Checking a proposed bound for a compass model in a field on a graph of five sites and six bonds

Each site has a spin ½ with Pauli matrices X, Y, Z, and a string is a product of these. A bound on the lowest eigenvalue E₀ is claimed by adding the numbered lines. Is the proof sound, and is the claim true?
  (a) H = −3X₁X₂ − 3Z₁Z₃ − 3Y₂Y₃ − 3Z₂Z₄ − 3X₃X₄ − 3X₃X₅ − 2Y₁ − 2Y₂ − 2Y₃ − 2Y₄ − 2Y₅
    (1) −2Y₁ ≥ −2
    (2) −3X₁X₂ − 2Y₂ ≥ −√13, as these anticommute
    (3) −3Z₁Z₃ − 2Y₃ − 3X₃X₅ ≥ −√22, as these anticommute
    (4) −3Y₂Y₃ − 3X₃X₄ − 3Z₂Z₄ − 2Y₄ ≥ −√31, as these anticommute
    (5) −2Y₅ ≥ −2
    Claim: E₀ ≥ −4 − √13 − √22 − √31
  (b) H = −2X₁X₂ − Z₁Z₃ − 2Y₂Y₃ − 2Z₂Z₄ − 2X₃X₄ − 2X₃X₅ − 2X₁ − 2X₂ − 2X₃ − 2X₄ − X₅
    (1) −2X₃X₄ − 2X₃ − 2X₄ ≥ −2, as the strings commute, and their product keeps the three terms from all being negative
    (2) −2X₁ ≥ −2
    (3) −2X₂ ≥ −2
    (4) −2X₁X₂ − 2Y₂Y₃ − 2Z₂Z₄ ≥ −2√3, as these anticommute
    (5) −Z₁Z₃ − 2X₃X₅ ≥ −√5, as these anticommute
    (6) −X₅ ≥ −1
    Claim: E₀ ≥ −7 − 2√3 − √5

Proved bounds are rounded outwards (lower ones down, upper ones up). Percentages come from the rounded numbers as printed.

(a) Line by line:
(1) (−2Y₁)² = 4, so the minimum is −2.
(2) (−3X₁X₂ − 2Y₂)² = 13, so the minimum is −√13.
(3) (−3Z₁Z₃ − 2Y₃ − 3X₃X₅)² = 22, so the minimum is −√22.
(4) Y₂Y₃ and Y₄ commute, and leave the cross term 2(−3Y₂Y₃)(−2Y₄) = 12Y₂Y₃Y₄. The square is 31 + 12Y₂Y₃Y₄, so the minimum is −√43, not −√31.
(5) (−2Y₅)² = 4, so the minimum is −2.
The left sides add up to H. With line (4) corrected, the argument proves only E₀ ≥ −2 − √13 − √22 − √43 − 2 = −4 − √13 − √22 − √43 ≥ −18.8535, against the claimed −4 − √13 − √22 − √31 ≈ −17.8637.

For an upper bound, start from the state with Y₁ = Y₂ = Y₃ = Y₄ = Y₅ = 1. With c = cos θ and s = sin θ, U = exp(iθG/2) has U†PU = cP + i·sPG if P anticommutes with G. Apply U in turn for
  G = X₃Z₄, c₁ = 12/13, s₁ = 5/13
  G = X₃Z₅, c₂ = 12/13, s₂ = 5/13
  G = Z₁X₂, c₃ = 12/13, s₃ = 5/13
  G = X₂Z₄, c₄ = 12/13, s₄ = −5/13
Only products of the fixed strings have nonzero means in the starting state, so ⟨X₁X₂⟩ = s₃ = 5/13, ⟨Z₁Z₃⟩ = 0, ⟨Y₂Y₃⟩ = c₁c₂c₃c₄ = 20736/28561, ⟨Z₂Z₄⟩ = −c₃s₄ = 60/169, ⟨X₃X₄⟩ = s₁c₄ = 60/169, ⟨X₃X₅⟩ = s₂ = 5/13, ⟨Y₁⟩ = c₃ = 12/13, ⟨Y₂⟩ = c₃c₄ = 144/169, ⟨Y₃⟩ = c₁c₂ = 144/169, ⟨Y₄⟩ = c₁c₄ = 144/169, ⟨Y₅⟩ = c₂ = 12/13. This gives ⟨H⟩ = −3·(5/13) − 3·(20736/28561) − 3·(60/169) − 3·(60/169) − 3·(5/13) − 2·(12/13) − 2·(144/169) − 2·(144/169) − 2·(144/169) − 2·(12/13) ≤ −15.4206. That does not contradict the claim.

On any set of mutually anticommuting strings P, Σ⟨P⟩² ≤ 1, because the operator Σ⟨P⟩P has the mean Σ⟨P⟩² and squares to that same number. These inequalities can be added with weights. The weighted sets
  4 × {X₁X₂, Z₁Z₃, Y₁}
  2 × {Z₁Z₃, X₃X₄, Y₃}
  1 × {X₁X₂, Y₂Y₃, Z₂Z₄}
  4 × {X₁X₂, Z₂Z₄, Y₂}
  2 × {Y₂Y₃, Z₂Z₄, X₃X₄}
  4 × {Z₂Z₄, X₃X₄, Y₄}
  3 × {Z₁Z₃, Y₂Y₃, X₃X₅}
  2 × {Z₁Z₃, X₃X₅, Y₃}
  4 × {X₃X₅, Y₅}
add up to 9⟨X₁X₂⟩² + 11⟨Z₁Z₃⟩² + 6⟨Y₂Y₃⟩² + 11⟨Z₂Z₄⟩² + 8⟨X₃X₄⟩² + 9⟨X₃X₅⟩² + 4⟨Y₁⟩² + 4⟨Y₂⟩² + 4⟨Y₃⟩² + 4⟨Y₄⟩² + 4⟨Y₅⟩² ≤ 26. By Cauchy–Schwarz, with each squared coupling divided by its coefficient in that sum,
  ⟨H⟩² ≤ 26·(9/9 + 9/11 + 9/6 + 9/11 + 9/8 + 9/9 + 4/4 + 4/4 + 4/4 + 4/4 + 4/4) = 12883/44,
so E₀ ≥ −17.1113. The claim is true, though its proof was not sound.

Hence −17.1113 ≤ E₀ ≤ −15.4206, a gap of 11% of the trial energy's depth below the spectrum's mean (at 0). Numerically (uncertified) E₀ ≈ −16.1847, so the lower bound has 55% of the slack.

(b) Line by line:
(1) (−X₃X₄)(−X₃) = X₄, so when the first two terms are negative the third is negative too. The least value is −6, not −2.
(2) (−2X₁)² = 4, so the minimum is −2.
(3) (−2X₂)² = 4, so the minimum is −2.
(4) (−2X₁X₂ − 2Y₂Y₃ − 2Z₂Z₄)² = 12, so the minimum is −2√3.
(5) (−Z₁Z₃ − 2X₃X₅)² = 5, so the minimum is −√5.
(6) (−X₅)² = 1, so the minimum is −1.
The left sides add up to H. With line (1) corrected, the argument proves only E₀ ≥ −6 − 2 − 2 − 2√3 − √5 − 1 = −11 − 2√3 − √5 ≥ −16.7002, against the claimed −7 − 2√3 − √5 ≈ −12.7002.

For an upper bound, take these blocks side by side (unnormalized, with Z = 1 on ↑):
  |↑⟩ + |↓⟩ on site 1, with ⟨X₁⟩ = 1, ⟨Z₁⟩ = 0
  4|↑↑↑⟩ + 3|↑↑↓⟩ + 5|↑↓↑⟩ + 4|↑↓↓⟩ + 4|↓↑↑⟩ + 5|↓↑↓⟩ + 3|↓↓↑⟩ + 4|↓↓↓⟩ on sites 2, 3 and 4, with ⟨X₂⟩ = ⟨X₃X₄⟩ = 31/33, ⟨X₃⟩ = ⟨X₄⟩ = 32/33, ⟨Z₃⟩ = 0, ⟨Y₂Y₃⟩ = ⟨Z₂Z₄⟩ = 8/33
  |↑⟩ + |↓⟩ on site 5, with ⟨X₅⟩ = 1
A term's mean is the product of its parts' means in the blocks. This gives ⟨H⟩ = −2·(31/33) − 2·(8/33) − 2·(8/33) − 2·(31/33) − 2·(32/33) − 2 − 2·(31/33) − 2·(32/33) − 2·(32/33) − 1 = −509/33 ≤ −15.4242. That is below the claimed bound, so the claim is false.

Hence −16.7002 ≤ E₀ ≤ −15.4242, a gap of 8.3% of the trial energy's depth below the spectrum's mean (at 0). Numerically E₀ ≈ −15.4892, so the lower bound has 95% of the slack.